Diamagnetism and the Landau bound combined

(a) A particle in the plane has H = Π² + V, where Π = p − A and ħ = 2m = 1. The field curl A is B = 3r/4 + 6, and V = r²/2. Enclose its lowest energy E₀ over all angular momenta.
(b) As in (a), with B = 3r + 6.
(c) As in (a), with B = 9r/2 + 6.

Bounds are rounded outwards (lower ones down, upper ones up). Gaps and percentages come from the rounded numbers as printed.

(a) As [Π₁, Π₂] = iB, Π² − B is a square. By the diamagnetic inequality also Π² ≥ div W − W² for any radial field W, with div W = W′ + W/r. Mixing them in shares θ and 1 − θ gives H ≥ U = V + θB + (1 − θ)(div W − W²).

θ = 1 has U = r²/2 + 3r/4 + 6, and so E₀ ≥ 6.

θ = 0 with W = r/2 has
  U = r²/2 + (1 − r²/4) = r²/4 + 1
  U − 1 = r²/4 ≥ 0
so E₀ ≥ 1.

θ = 9/10 with W = 2r + 1/2 has
  U = r²/2 + (9/10)(3r/4 + 6) + (1/10)(−4r² − 2r + 15/4 + 1/(2r)) = r²/10 + 19r/40 + 231/40 + 1/(20r)
  r(U − 243/40) = r³/10 + 19r²/40 − 3r/10 + 1/20 = (9/20)(r − 1/3)² + r³/10 + r²/40 ≥ 0
so E₀ ≥ 243/40 = 6.075.

Upper bound. Take A azimuthal, of size r²/4 + 3r. Radial states see the potential r⁴/16 + 3r³/2 + 19r²/2. The state ψ = e^(−a²r²/2) has ⟨rⁿ⁺²⟩/⟨rⁿ⟩ = (n + 2)/(2a²) and ⟨r⟩ = √π/(2a), and kinetic energy a². So ⟨H⟩ = a² + 1/(8a⁴) + 9√π/(8a³) + 19/(2a²), which has a minimum near a = 1.83, and a = 9/5 gives E₀ ≤ 81/25 + 625/52488 + 125√π/648 + 475/162 < 6.526.

So 6.075 ≤ E₀ ≤ 6.526, a gap of 7.1% of ⟨Π²⟩ (6.37). Numerically (uncertified) E₀ ≈ 6.5215. On the same scale the lower bounds 6.000, 1.000 and 6.075 miss it by 8.2%, 87% and 7.0%, and the upper by 0.071%.

(b) θ = 1 has U = r²/2 + 3r + 6, and so E₀ ≥ 6.

θ = 0 with W = r/2 has
  U = r²/2 + (1 − r²/4) = r²/4 + 1
  U − 1 = r²/4 ≥ 0
so E₀ ≥ 1.

θ = 9/10 with W = 2r + 1 has
  U = r²/2 + (9/10)(3r + 6) + (1/10)(−4r² − 4r + 3 + 1/r) = r²/10 + 23r/10 + 57/10 + 1/(10r)
  r(U − 133/20) = r³/10 + 23r²/10 − 19r/20 + 1/10 = (361/160)(r − 4/19)² + r³/10 + 7r²/160 ≥ 0
so E₀ ≥ 133/20 = 6.65.

Upper bound. Take A azimuthal, of size r² + 3r. Radial states see the potential r⁴ + 6r³ + 19r²/2. The state ψ = e^(−a²r²/2) has ⟨rⁿ⁺²⟩/⟨rⁿ⟩ = (n + 2)/(2a²) and ⟨r⟩ = √π/(2a), and kinetic energy a². So ⟨H⟩ = a² + 2/a⁴ + 9√π/(2a³) + 19/(2a²), which has a minimum near a = 2.01, and a = 2 gives E₀ ≤ 4 + 1/8 + 9√π/16 + 19/8 = 13/2 + 9√π/16 < 7.4971.

So 6.6500 ≤ E₀ ≤ 7.4971, a gap of 11% of ⟨Π²⟩ (7.37). Numerically (uncertified) E₀ ≈ 7.48941. On the same scale the lower bounds 6.0000, 1.0000 and 6.6500 miss it by 20%, 88% and 11%, and the upper by 0.10%.

(c) θ = 1 has U = r²/2 + 9r/2 + 6, and so E₀ ≥ 6.

θ = 0 with W = r/2 has
  U = r²/2 + (1 − r²/4) = r²/4 + 1
  U − 1 = r²/4 ≥ 0
so E₀ ≥ 1.

θ = 9/10 with W = 2r + 2 has
  U = r²/2 + (9/10)(9r/2 + 6) + (1/10)(−4r² − 8r + 2/r) = r²/10 + 13r/4 + 27/5 + 1/(5r)
  r(U − 7) = r³/10 + 13r²/4 − 8r/5 + 1/5 = (16/5)(r − 1/4)² + r³/10 + r²/20 ≥ 0
so E₀ ≥ 7.

Upper bound. Take A azimuthal, of size 3r²/2 + 3r. Radial states see the potential 9r⁴/4 + 9r³ + 19r²/2. The state ψ = e^(−a²r²/2) has ⟨rⁿ⁺²⟩/⟨rⁿ⟩ = (n + 2)/(2a²) and ⟨r⟩ = √π/(2a), and kinetic energy a². So ⟨H⟩ = a² + 9/(2a⁴) + 27√π/(4a³) + 19/(2a²), which has a minimum near a = 2.11, and a = 11/5 gives E₀ ≤ 121/25 + 5625/29282 + 3375√π/5324 + 475/242 < 8.12.

So 7.00 ≤ E₀ ≤ 8.12, a gap of 14% of ⟨Π²⟩ (7.96). Numerically (uncertified) E₀ ≈ 8.074. On the same scale the lower bounds 6.00, 1.00 and 7.00 miss it by 26%, 89% and 13%, and the upper by 0.58%.